Bounds on the magnetization curve of the spin-1 Heisenberg antiferromagnet on the hyperhoneycomb lattice, J = (1/2, 1)

Spins 1 sit on the infinite hyperhoneycomb lattice (the three-coordinated net (10,3)-b). Its 3D cell has four sites (A1 to A4), and A2(0,1,0) is A2 shifted by (0,1,0) cells. Each cell's six bonds form two symmetry classes:
class 1, J₁ = 1/2: A1–A4, A2–A3 (making dimers)
class 2, J₂ = 1: A1–A2, A1–A2(0,1,0), A3–A4(0,0,−1), A3–A4(1,0,−1) (making chains)
H = Σ J Sᵢ·Sⱼ − h Σ Sᶻᵢ counts each bond once, with ħ = 1. Bound the ground-state energy per site e at every h ≥ 0, and the field h* at which all spins become polarized.

Decimal bounds and ranges are rounded outwards (lower ends down, upper ends up). Gaps come from the rounded bounds.

Let c₁, c₂ be the mean of ⟨S·S⟩ over each class, and m that of ⟨Sᶻ⟩. Then e = (1/4)c₁ + c₂ − hm. A piece with total spin T has Tᶻ ≤ T, so any rising line under its levels, plotted against T, is an operator inequality in Tᶻ. Averaged over the piece's symmetry copies, it holds for these means in any state. S₁, S₂, … are a piece's spins as listed, and a sum of spins shares its letter with its quantum number.

The bond A1–A4 has levels −2, −1, 1 at T = 0, 1, 2, so c₁ ≥ max[−2, 2m − 2, 4m − 3].
The bond A1–A2 likewise gives c₂ ≥ max[−2, 2m − 2, 4m − 3].
(a) On the three-arm star {A1, A2, A4, A2(0,1,0)}, K = S₂+S₃+S₄ and T = S₁+K give S₁·K = (1/2)T(T+1) − (1/2)K(K+1) − 1. Its lowest level for each T is −2, −3, −4, −1, 3 at T = 0, 1, 2, 3, 4, and Tᶻ averages to 4m. So
  c₁ + 2c₂ ≥ max[−4, 12m − 10, 16m − 13].
(b) On the two-arm star {A1, A2, A2(0,1,0)}, K = S₂+S₃ and T = S₁+K give S₁·K = (1/2)T(T+1) − (1/2)K(K+1) − 1. Its lowest level for each T is −2, −3, −1, 2 at T = 0, 1, 2, 3, and Tᶻ averages to 3m. So
  2c₂ ≥ max[−3, 6m − 5, 9m − 7].

Minimizing e under these, with c₁ ≤ 1, c₂ ≤ 1 and |m| ≤ 1, gives a broken line:
h | optimal c₁, c₂ | optimal m | e ≥
0 to 1 | −1, −3/2 | 1/4 | −7/4 − (1/4)h
1 to 5/2 | −4/3, −4/3 | 1/3 | −5/3 − (1/3)h
5/2 to 5 | −1, −1 | 1/2 | −5/4 − (1/2)h
above 5 | 1, 1 | 1 | 5/4 − h
As e is concave in h, and its slope is at least −1, only the corners need proof, each by a positive combination of the inequalities:
  h = 0: e = (1/4)(c₁ + 2c₂) + (1/2)c₂ ≥ −1 − 3/4 = −7/4
  h = 1: e = (1/2)(c₂ − 2m) + (1/4)(c₁ + 2c₂) ≥ −1 − 1 = −2
  h = 5/2: e = (1/4)(c₁ − 2m) + (c₂ − 2m) ≥ −1/2 − 2 = −5/2
  h = 5: e = (1/4)(c₁ − 4m) + (c₂ − 4m) ≥ −3/4 − 3 = −15/4

Trial states give upper bounds. In the cone state the spins have azimuth 0° at A1, 180° at A2, 0° at A3, 180° at A4 in every cell, and one polar angle θ. So e ≤ −(5/4) sin²θ + (5/4) cos²θ − h cos θ, which is least at cos θ = (1/5)h, up to 1.
State 1 has A1 and A3 down and the rest up: c₁ = −1, c₂ = −1 and m = 0, so e ≤ −5/4.
State 2 has all spins up: c₁ = 1, c₂ = 1 and m = 1, so e ≤ 5/4 − h.

The pieces are added one at a time below. Gaps are relative to 1.250, the size of the trial energy at h = 0. The last column is what the inequalities allow once e is at most the trial energy, before that is rounded.
h | e ≥ from bonds | with (a) | with (b) | e ≤ | gap | m over its saturated value
0 | −2.500 | −2.000 | −1.750 | −1.250 (state 1) | 40% | ≤ 0.50
1 | −2.500 | −2.000 | −2.000 | −1.350 (cone) | 52% | ≤ 0.60
2 | −2.500 | −2.334 | −2.334 | −1.650 (cone) | 55% | ≤ 0.70
3 | −2.750 | −2.750 | −2.750 | −2.150 (cone) | 48% | 0.13 to 0.80
4 | −3.250 | −3.250 | −3.250 | −2.850 (cone) | 32% | 0.28 to 0.90

Above h = 5 the lower bound equals the polarized state's energy, so h* ≤ 5. The cone is lower than that state up to h = 5. So h* = 5 exactly.